The best shape of cluster for the extended Hubbard model on the square lattice of plaquettes at n = 1

Spin-½ electrons move on an infinite two-dimensional lattice with sites A, B, C and D in each cell. Each cell's bonds, with the far end's cell offset in brackets, are of two types:
  α (in plaquettes): A–B, A–C, B–D, C–D, with t = 1, V = 0.5
  β (between plaquettes): B–A(1,0), D–C(1,0), C–A(0,1), D–B(0,1), with t = 0.5, V = 0.25
Each site has four bonds.

  H = Σ_bonds [−t T_ij + V q_i q_j] + Σ_sites (U/2) q_i²,

with T_ij = Σ_σ (c†_iσ c_jσ + h.c.) and q_i = n_i − 1. Here U = 2. There is n = 1 electron per site, and e is the ground-state energy per site.

Which of these clusters of five sites gives the highest lower bound on e? Sites are named by position, so B10 is site B of cell (1,0).
  (a) B01 C10 A11 B11 A21
  (b) B00 D00 B01 A10 A11
  (c) A00 B00 D00 C10 A11
  (d) B00 C00 D00 A01 C10
  (e) B00 C00 D00 B01 C10
  (f) A00 B00 C00 A01 B01
  (g) B00 D00 B01 A10 C10
  (h) A00 B00 D00 A10 C10
  (i) A00 B00 C00 D00 A01

Bounds are rounded outwards (lower ones down, upper ones up), and a tiny safety margin can shift even round values. Gaps come from the printed numbers.

Averaging a ground state over the lattice's symmetries keeps its energy and gives equivalent terms equal means. All sites are equivalent. So if a cluster operator h has the same total coefficient, for each type of term, as one cell of H, then 4e = ⟨h⟩, which is at least the lowest level λ of h over all sectors of particle number and Sᶻ. Particle–hole symmetry makes a chemical potential unnecessary. A cluster's means refer to the lowest state of h, or to a mixture if there are several. A cell has four α bonds and four β bonds, so with the sites numbered as listed, equal weights are:
cluster | bonds | shape | weight of a bond (α, β) | of a site
(a) | α 34, β 13 23 45 | tree | 4, 4/3 | 4/5
(b) | α 12, β 14 23 35 | path | 4, 4/3 | 4/5
(c) | α 12 23, β 34 45 | path | 2, 2 | 4/5
(d) | α 13 23, β 24 35 | tree | 2, 2 | 4/5
(e) | α 13 23, β 34 35 | star | 2, 2 | 4/5
(f) | α 12 13 45, β 34 | path | 4/3, 4 | 4/5
(g) | α 12 45, β 14 23 25 | 4-ring, one dangling site | 2, 4/3 | 4/5
(h) | α 12 23 45, β 24 35 | 4-ring, one dangling site | 4/3, 2 | 4/5
(i) | α 12 13 24 34, β 35 | 4-ring, one dangling site | 1, 4 | 4/5

Upper bounds come from trial states. Uncorrelated sites, filled at random so as to minimize just the on-site terms, have energy 0. A Hartree–Fock state (local spins up to 0.25, hardly any net spin) gives e ≤ −0.8679. Separate strips holding 7/8 of the bonds, in matrix-product states of bond dimension 120, give e ≤ −0.8518. A gap is the distance from a lower bound to −0.8679, relative to the energy 0.8679 gained over the uncorrelated sites.

N lists the particle numbers in one optimal mixture, with uncertified probabilities.
cluster | equal weights | optimized weights | gap | N | seconds
(a) | −2.1173 | −1.8724 | 116% | 2 (0.010), 4 (0.267), 5 (0.447), 6 (0.266), 8 (0.010) | 0.2
(b) | −2.3013 | −1.9706 | 127% | 4 (0.214), 5 (0.571), 6 (0.215) | 0.3
(c) | −1.8013 | −1.7147 | 98% | 4 (0.146), 5 (0.707), 6 (0.147) | 0.2
(d) | −1.6698 | −1.4078 | 62% | 2 (0.02), 4 (0.18), 5 (0.60), 6 (0.18), 8 (0.02) | 0.3
(e) | −1.4403 | −1.2546 | 45% | 2 (0.03), 3 (0.06), 5 (0.62), 7 (0.06), 8 (0.23) | 0.1
(f) | −1.7893 | −1.6948 | 95% | 4 (0.13), 5 (0.74), 6 (0.13) | 0.2
(g) | −1.8961 | −1.7694 | 104% | 4 (0.22), 5 (0.56), 6 (0.22) | 0.2
(h) | −1.4583 | −1.3387 | 54% | 4 (0.085), 5 (0.830), 6 (0.085) | 0.3
(i) | −1.5968 | −1.3763 | 59% | 4 (0.113), 5 (0.774), 6 (0.113) | 0.2

Cluster (e) is best either way. More bonds do not settle it: (g) has 5, against 4 in (e). Reweighting helps (b) most, by 0.3307.

The weights of (b) round to
  h = −4 T_12 − 0.91 T_14 − T_23 − 0.09 T_35 + 1.89 q_1² + 1.93 q_2² + 0.12 q_3² + 0.06 q_4² + 2 q_1 q_2 + 0.45 q_1 q_4 + 0.5 q_2 q_3 + 0.05 q_3 q_5.
With 0, 1, 2, … electrons the lowest levels are about 7.00, −1.50, −7.25, −7.62, −7.882, −7.882, −7.882, −7.62, −7.25, −1.50, 7.00. The proved minimum gives e ≥ −7.8825/4 ≥ −1.9707. A separate certificate, not shown, has less rounded coefficients, and its own minimum over all particle numbers gives −1.9706.

The weights of (h) round to
  h = −1.25 T_12 − 2.05 T_23 − 0.7 T_45 − 1.34 T_24 − 0.66 T_35 + 0.4 q_1² + 3.07 q_2² + 0.16 q_3² + 0.06 q_4² + 0.31 q_5² + 1.37 q_1 q_2 + 0.79 q_2 q_3 − 0.16 q_4 q_5 + 0.97 q_2 q_4 + 0.03 q_3 q_5.
The levels are about 7.00, −0.42, −4.28, −4.92, −5.354, −5.355, −5.354, −4.92, −4.28, −0.42, 7.00. The proved minimum gives e ≥ −5.3547/4 ≥ −1.3387.

For (e), h is the sum over rows of the coefficient times the average of the operators.
operators | equal share | mean at equal shares (uncertified) | optimized coefficient, rounded
q_i², total 4:
  q_1², q_2² | 2/5 | 0.29 | 0.46
  q_3² | 1/5 | 0.49 | 3.5
  q_4², q_5² | 2/5 | 0.07 | 0.04
The terms that leave no choice add −4(T_13 + T_23)/2 − 2(T_34 + T_35)/2 + 2(q_1 q_3 + q_2 q_3)/2 + (q_3 q_4 + q_3 q_5)/2.
The levels are about 7.00, −0.96, −5.019, −5.019, −5.012, −5.018, −5.012, −5.019, −5.019, −0.96, 7.00. The proved minimum gives e ≥ −5.0188/4 = −1.2547. A separate certificate with less rounded coefficients gives −1.2546. Equal weights let ⟨q_3²⟩ exceed ⟨q_4²⟩ by 0.42, and the optimum brings both to about 0.41.

The gap 0.3867 of (e) splits among the terms of H by the difference of their uncertified means:
term | coefficient per site | mean in the bound | in the best trial state | part of the gap
T_ij on α bonds | −1 | 1.2416 | 0.9245 | 0.317
T_ij on β bonds | −0.5 | 0.5924 | 0.5211 | 0.036
q_i² | 1 | 0.4061 | 0.3791 | −0.027
q_i q_j on α bonds | 0.5 | −0.1976 | −0.1068 | 0.045
q_i q_j on β bonds | 0.25 | −0.0959 | −0.0339 | 0.016

Two shapes can share H, each adding its own λ. Pairing (e) with (i) gives −1.1810, and pairing it with (a), (b), (c), (d), (f), (g) or (h) gains nothing at this precision.

Result: −1.1810 ≤ e ≤ −0.8679, a gap of 36%. The lower bound comes from pairing (e) with (i), by a separate certificate that is not shown.

With U and V set to zero, the optimized bounds become (a) −2.1214, (b) −2.2248, (c) −2.0175, (d) −1.7321, (e) −1.5812, (f) −2.0001, (g) −2.0001, (h) −1.6667 and (i) −1.7072, so the lead is unchanged.